Temple's bound for an electron and 5 charges in a centred square

Centre 1 (charge 3) is at (0,0,0); centres 2–5 (charge −0.5) are at height z = 0, 2 from the z axis, at azimuths 0°, 90°, 180° and 270°. They are held fixed. An electron in ℝ³, at distances r₁, …, r₅ from them, has H = −½Δ − 3/r₁ + 0.5/r₂ + 0.5/r₃ + 0.5/r₄ + 0.5/r₅ in atomic units. We enclose its ground energy E from a trial function's mean ⟨H⟩ and variance σ².

Bounds are rounded outwards (lower ones down, upper ones up), and gaps come from the printed numbers. Each basis's ⟨H⟩ and Eckart's numerator are rounded up, and ρ and Eckart's denominator down.

The point group D₄h makes the sites within {2–5} equivalent. The distances, which the sums use unrounded, are
site | to 1 | to 2 | to 3 | to 4 | to 5 | others' charge/distance, summed | ⟨H⟩ in its 1s orbital
1 | 0 | 2 | 2 | 2 | 2 | −1.00 | −3.50
2 | 2 | 0 | 2.83 | 4 | 2.83 | 1.02 | –

The ground state has no node, so the group leaves it unchanged, and all trial functions below are invariant too. If ρ is at most the next level of that symmetry, then ⟨(H−E)(H−ρ)⟩ ≥ 0, so E ≥ ⟨H⟩ − σ²/(ρ − ⟨H⟩) once ⟨H⟩ < ρ. Birman–Schwinger with N Sturmian shells on each of the 5 sites and a bounded tail certifies these floors under the first three such levels:
N | lowest | second | third | time
2 | −4.48 | −0.577 | −0.501 | 20 ms
4 | −4.07 | −0.405 | −0.194 | 50 ms
6 | −3.78 | −0.382 | −0.111 | 60 ms
8 | −3.66 | −0.364 | −0.107 | 60 ms
12 | −3.57 | −0.339 | −0.104 | 0.3 s
17 | −3.530 | −0.3205 | −0.1003 | 2.4 s
So take ρ = −0.321.

As a first trial function u, add up
2e^(−0.8r₁²) + 10e^(−4r₁²) + 8e^(−25r₁²).
With T = −½Δ and V = T − H, normalized u has ⟨T⟩ = 4.67, ⟨V⟩ = 8.12, ‖Tu‖² = 77.6, 2⟨Tu,Vu⟩ = 185.4 and ⟨V²⟩ = 140.1. So ⟨H⟩ is in [−3.45, −3.44] and σ² = ‖Hu‖² − ⟨H⟩² ≈ 77.6 − 185.4 + 140.1 − 11.8, from unrounded integrals, is at most 20.6, which gives E ≥ −3.45 − 20.6/3.119 ≥ −10.1.

Now give each site Gaussians with exponents 0.2×2.5ʲ, j = 0–31 for s, 1–10 for p, 1–6 for d and 2–4 for f, and keep their combinations of that symmetry; the interval integrals take 6.9 s. Temple uses the Ritz vector, and Lehmann's bound is Temple's maximized over the basis, which grows in j or in angular momentum, whichever gives the smaller σ². The split is the percentage of σ² within 0.04 of a site, from 0.04 to 0.4, and beyond 0.4 (uncertified).
basis | size | ⟨H⟩ | σ² ≤ | split | Temple | Lehmann | its gap/(−E)
s, j≤3 | 8 | −3.067 | 20.1 | 38/54/8 | −10.39 | −4.15 | 31%
s, j≤6 | 14 | −3.486 | 15.2 | 87/13/<1 | −8.29 | −4.12 | 18%
s, j≤10 | 22 | −3.500 | 3.06 | 99/1/<1 | −4.47 | −3.90 | 11%
s, j≤15 | 32 | −3.5000 | 0.321 | 100/<1/<1 | −3.601 | −3.587 | 2.5%
s, j≤20 | 42 | −3.5000 | 0.0340 | 97/<1/3 | −3.511 | −3.511 | 0.31%
s, j≤25 | 52 | −3.50009 | 0.00446 | 75/2/23 | −3.5015 | −3.5015 | 0.040%
s, j≤31 | 64 | −3.500098 | 0.00137 | 18/6/76 | −3.50053 | −3.50050 | 0.011%
sp, j≤31 | 74 | −3.500154 | 0.00125 | 22/10/68 | −3.50055 | −3.50047 | 0.0090%
spd, j≤31 | 92 | −3.500219 | 0.000511 | 46/9/45 | −3.50038 | −3.50037 | 0.0043%
spdf, j≤31 | 98 | −3.500222 | 0.000434 | 51/8/41 | −3.50036 | −3.50036 | 0.0039%
In the last row Temple's bound is 0.000434/3.18 ≈ 0.00014 under ⟨H⟩, and beats the Sturmian floor −3.530.

Raising the top exponent from 1907 to 186265 divides σ² by 9.5 and lifts Temple's bound by 0.87, while the unrounded ⟨H⟩ moves by 6×10⁻⁵. A missing cusp costs variance in proportion to (charge × ψ)² at the site. The best ψ has |ψ| = 2.9 at {1} and |ψ| = 0.0055 at {2–5}, which, counting every site, predicts shares of 100% and <1%; within 0.04 of the sites, the row s, j≤15 has 100% and <1%. In the row s, j≤3, Lehmann's vector cuts Temple's error, measured from −3.500222, 11-fold although only 13% of it is the wanted state; 86% is the last row's second Ritz state, at −0.272.

Leaving out some of the 98 functions moves the two unrounded bounds as follows:
left out | ⟨H⟩ rises by | Lehmann falls by
j>10 | 6.1×10⁻⁵ | 0.37
exponents up to 0.5 | 0.0019 | 0.0010
p | 6.9×10⁻⁶ | 1.2×10⁻⁵
d | 6.2×10⁻⁵ | 9.7×10⁻⁵
f | 3.1×10⁻⁶ | 1.0×10⁻⁵
those on {1} | 1.8 | 1.0
those on {2–5} | 3.2×10⁻⁵ | 7.3×10⁻⁵

With ρ = −0.577 from N = 2, Temple's last gap would be 0.00015 in place of 0.00014. Lehmann's method with two levels under ρ = −0.101 gives E ≥ −3.50035. Its floor for the second level of this symmetry is no better than the Sturmian one, which, with the second Ritz value, puts that level in [−0.321, −0.272], which is [3.179, 3.229] above E. By Eckart's inequality, at most (⟨H⟩ − E)/(ρ − E) ≤ 0.00013/3.17 ≤ 4.2×10⁻⁵ of the last Ritz vector's squared norm lies outside the true state. Altogether −3.50035 ≤ E ≤ −3.500222.